Quantum bond vibrations in a C₈H₆ skeleton with one four-membered ring and one five-membered ring

In a Su–Schrieffer–Heeger model without Coulomb terms, 8 π electrons in all, each of spin ½, move on 8 carbon atoms, bonded along 1–2–3–4–5–6–2, 3–8–7–4. The one-electron matrix h has −t on each of the 9 bonds, and each t is the coordinate of its own untruncated oscillator, with the potential (t − 1)²/κ and the quantum ω. In units of an unstrained bond's hopping, κ = 0.4 and ω = 0.1. Enclose the ground energy E, counted from the free oscillators' zero-point energy.

Bounds are rounded outwards (lower ones down, upper ones up), and both terms of a bond's energy are rounded so as to lower it. The tables' gaps come from the printed numbers.

At t = 1, det(x + h) = x²(x − 1)(x⁵ + x⁴ − 8x³ − 8x² + 13x + 11). The occupied Hückel levels are −2.428, −1.430, −1.000, 0, which before rounding give −9.715. A Lewis structure that doubles 1–2, 3–8, 4–7, 5–6, at t = 1.4, gives E ≤ −4·2.4 = −9.6.

At any geometry the electrons' energy is at least −tr|X|, with X = h − μ, and tr|X| ≤ tr(A + XA⁻¹X)/2 for every matrix A > 0. That is quadratic in the t's, so H lies above a set of softened harmonic oscillators. For μ = 0 and a diagonal A, each atom adds −A/2. A bond gains −ct², with c the mean of 1/A on its two atoms, and its ground energy is −c/(1 − κc) + (ω/2)(√(1 − κc) − 1).
A = 1.9, as in McClelland's bound, gives E ≥ −8·0.95 − 9(0.6667 + 0.0056) = −13.6507. Better, take A = 1.3 on the one atom with one bond, 1.8 on the four atoms with two bonds and 2.2 on the three atoms with three bonds:
one bond of type 1–3: c = 175/286, 1 − κc = 108/143, energy −0.8102 − 0.0066
two bonds of type 2–2: c = 5/9, 1 − κc = 7/9, energy −0.7143 − 0.006
four bonds of type 2–3: c = 50/99, 1 − κc = 79/99, energy −0.633 − 0.0054
two bonds of type 3–3: c = 5/11, 1 − κc = 9/11, energy −0.5556 − 0.0048
So E ≥ −(1·1.3 + 4·1.8 + 3·2.2)/2 − 1·0.8168 − 2·0.7203 − 4·0.6384 − 2·0.5604 = −13.4818.

From above, relaxing the bonds to t = 1 + κp, with p the bond order, moves the levels to −2.92, −1.77, −1.24, −0.25, at an elastic cost of 1.342. From the unrounded levels, that determinant gives E ≤ −11.019, and mixing in states with one phonon and one electron–hole pair gives E ≤ −11.040 (20 ms). The unrounded levels' HOMO–LUMO gap goes from 0 to 0.398. The tables give upper minus lower bound relative to the upper bound's gain over Hückel, here 1.325. The choice A = |X|, with μ at the Fermi level, makes the inequality exact at one geometry. At the relaxed one its diagonal is 1.01, 2.02, 1.62, 1.71, 1.65, 1.49, 1.41, 1.45. The first two rows are worked above, and the last bound is a separate certificate with a full matrix A.
A | E ≥ | gap
a number | −13.6507 | 197%
by number of bonds | −13.4818 | 184%
|X| with every t ≈ 1.22 | no bound: A is singular | undefined
|X| at the relaxed geometry | no bound: the oscillators are unstable | undefined
optimized (30 ms) | −11.248 | 16%

The optimized A leaves frequencies of 0.11, 0.55, 0.63, 0.63, 0.67, 0.75, 0.87, 0.89, 0.91 times ω. Against the determinant it loses 0.229, 34% of that in the potential's minimum and 66% in zero-point energy, while the phonon admixture gains 0.021. Uncertified:
bonds | relaxed t | mean t in the lower bound
1–2, 5–6 | 1.30 | 1.29
2–3 | 1.18 | 1.18
2–6 | 1.17 | 1.17
3–4 | 1.30 | 1.16
3–8 | 1.04 | 1.18
4–5 | 1.22 | 1.23
4–7 | 1.03 | 1.16
7–8 | 1.39 | 1.26

one change | range of relaxed t | E ≥, relaxed A | E ≥, optimized A | E ≤ | gap
ω = 0.03 | as above | unstable | −11.140 | −11.026 | 8.7%
ω = 0.3 | as above | unstable | −11.519 | −11.076 | 33%
ω = 0.5 | as above | unstable | −11.745 | −11.107 | 46%
ω = 1 | as above | unstable | −12.214 | −11.166 | 72%
κ = 0.1 | 1.01 to 1.09 | unstable | −10.159 | −10.040 | 37%
κ = 0.2 | 1.02 to 1.19 | unstable | −10.526 | −10.370 | 24%
κ = 0.3 | 1.02 to 1.29 | unstable | −10.887 | −10.703 | 19%
κ = 1.2 | 1.03 to 2.19 | unstable | −14.198 | −13.863 | 8.1%
κ = 1.5 | 1.03 to 2.49 | unstable | −15.326 | −14.967 | 6.8%